Cutting p-terphenyl into fragments: lower bounds in the Hubbard model

The molecule is C₁₈H₁₄, with the SMILES c1ccc(-c2ccc(-c3ccccc3)cc2)cc1. Its 18 carbons, numbered in that order, have one π orbital each, and the 20 bonds are 1–2–…–14, 15–16, 17–18, 1–18, 4–17, 5–16, 8–15 and 9–14. The Hamiltonian is H = −t Σ hᵢⱼ + U Σ nᵢ↑nᵢ↓, where hᵢⱼ = Σσ (c†ᵢσ cⱼσ + h.c.) hops along a bond. Here t = 1 and U = 2, so energies are in units of t.

We bound E₀, the lowest energy of this finite lattice model with 18 π electrons, using interacting pieces of at most six atoms.

Bounds are rounded outwards (lower ones down, upper ones up), unless marked “about”. Gaps and percentages come from the printed numbers.

From above, the best determinant found gives −15.772 and a matrix-product state of bond dimension 200 gives E₀ ≤ −16.947, with a hopping energy of −23.6. For a lower bound, put xᵢ = nᵢ − 1 and qᵢ = xᵢ²/2. Since Σxᵢ = 0, the on-site terms equal 2Σqᵢ. If H is cut into pieces, E₀ is at least the sum of their lowest eigenvalues, each taken over all electron numbers N and spins S (Anderson's bound).

Start with the bonds. Each term is shared equally among those of the 20 pieces that contain it. Like pieces share a row.

piece | how many | N, S | energy ≥
−h₁₂ + q₁ + q₂ | 10 | 2, 0 | −1.5616
−h₃₄ + q₃ + (2/3)q₄ | 8 | 2, 0 | −1.6263
−h₄₅ + (2/3)(q₄ + q₅) | 2 | 2, 0 | −1.6943

So E₀ ≥ −10×1.5616 − 8×1.6263 − 2×1.6943 = −32.0150.

The next table tunes the shares, then adds a free-electron piece that spans the whole graph (its minimum is −Σ|one-electron levels|), and then lets overlapping pieces trade terms Sᵢ·Sⱼ, xᵢxⱼ and longer hops that cancel in the sum. A linking piece is a bond that those rings miss, with its neighbours if that makes at most six.

pieces | how many | atoms in each | equal | tuned | free piece | trades | gap/hopping energy | seconds
bonds | 20 | 2 | −32.02 | −32.01 | −22.57 | −22.57 | 24% | 1.0
stars (an atom and its neighbours) | 18 | 3–4 | −20.46 | −19.06 | −19.02 | −18.94 | 8.4% | 2.0
connected triples | 26 | 3 | −21.90 | −20.70 | −19.57 | −19.53 | 11% | 2.9
hexagons with linking pieces | 5 | 6 | −18.58 | −17.97 | −17.95 | −17.69 | 3.1% | 11
connected sets of four | 38 | 4 | −22.18 | −18.73 | −18.70 | −17.93 | 4.2% | 7.0
bonds with all their neighbours | 20 | 4–6 | −20.61 | −18.63 | −18.58 | −17.58 | 2.7% | 13

For the bonds with all their neighbours, the three steps remove 54%, 1% and 27% of the equal shares' gap. Without the free piece, the tuned bonds do worse than simply dropping U, which gives about −24.77.

Here is a whole certificate on the hexagons with linking pieces, with the shares from the column “trades” rounded. Copies are images under the symmetries of H. A piece's slack is its mean in the symmetry-averaged trial state less its bound.

piece | copies | N, S | energy ≥ | slack
−(h₁₂ + h₁,₁₈) − 0.1h₁₄ − 0.95(h₂₃ + h₁₇,₁₈) + 0.05(h₂,₁₇ + h₃,₁₈) − 0.25(h₃₄ + h₄,₁₇) + 2(q₁ + q₂ + q₁₈) + 1.9(q₃ + q₁₇) + 0.1q₄ + 0.05x₃x₁₇ − 0.2(S₃·S₄ + S₃·S₁₇ + S₄·S₁₇) | 2 | 6, 0 | −3.712 | 0.052
−0.45(h₃₄ + h₄,₁₇) − 0.05(h₃₆ + h₃,₁₆ + h₆,₁₇ + h₁₆,₁₇) − 0.75h₄₅ − 0.3(h₅₆ + h₅,₁₆) + 0.1(q₃ + q₆ + q₁₆ + q₁₇) + 1.9q₄ + 1.8q₅ − 0.05(x₃x₁₇ + x₆x₁₆) + 0.05(x₅x₆ + x₅x₁₆) + 0.2(S₃·S₄ + S₃·S₁₇ + S₄·S₁₇) − 0.05(S₅·S₆ + S₅·S₁₆) + 0.05S₆·S₁₆ | 2 | 6, 0 | −1.698 | 0.170
−0.4(h₅₆ + h₅,₁₆ + h₇₈ + h₈,₁₅) − 0.2h₅₈ − 0.85(h₆₇ + h₁₅,₁₆) + 0.15(h₆,₁₅ + h₇,₁₆) + 0.2(q₅ + q₈) + 1.9(q₆ + q₇ + q₁₅ + q₁₆) − 0.05(x₅x₆ + x₅x₁₆ + x₇x₈ + x₈x₁₅) + 0.05(x₆x₁₆ + x₇x₁₅) + 0.05(S₅·S₆ + S₅·S₁₆ + S₇·S₈ + S₈·S₁₅) − 0.05(S₆·S₁₆ + S₇·S₁₅) | 1 | 6, 0 | −2.838 | 0.127
0.1(h₁₄ + h₉,₁₂) − 0.05(h₂₃ + h₂,₁₇ + h₃,₁₈ + h₁₀,₁₁ + h₁₀,₁₃ + h₁₁,₁₄ + h₁₃,₁₄ + h₁₇,₁₈) − 0.3(h₃₄ + h₄,₁₇ + h₅₆ + h₅,₁₆ + h₇₈ + h₈,₁₅ + h₉,₁₀ + h₉,₁₄) + 0.05(h₃₆ + h₃,₁₆ + h₆,₁₇ + h₇,₁₀ + h₇,₁₄ + h₁₀,₁₅ + h₁₄,₁₅ + h₁₆,₁₇) − 0.25(h₄₅ + h₈₉) + 0.2h₅₈ − 0.15(h₆₇ + h₆,₁₅ + h₇,₁₆ + h₁₅,₁₆) | 1 | free | −4.085 | 0.225

So E₀ ≥ −2×3.712 − 2×1.698 − 2.838 − 4.085 = −17.743. The slacks of all copies add up to 0.796, which is this certificate's gap, and 43% of that lies in the piece on {3, 4, 5, 6, 16, 17} and its image. The best entry in the table of all the cuts gives −17.58 ≤ E₀ ≤ −16.947.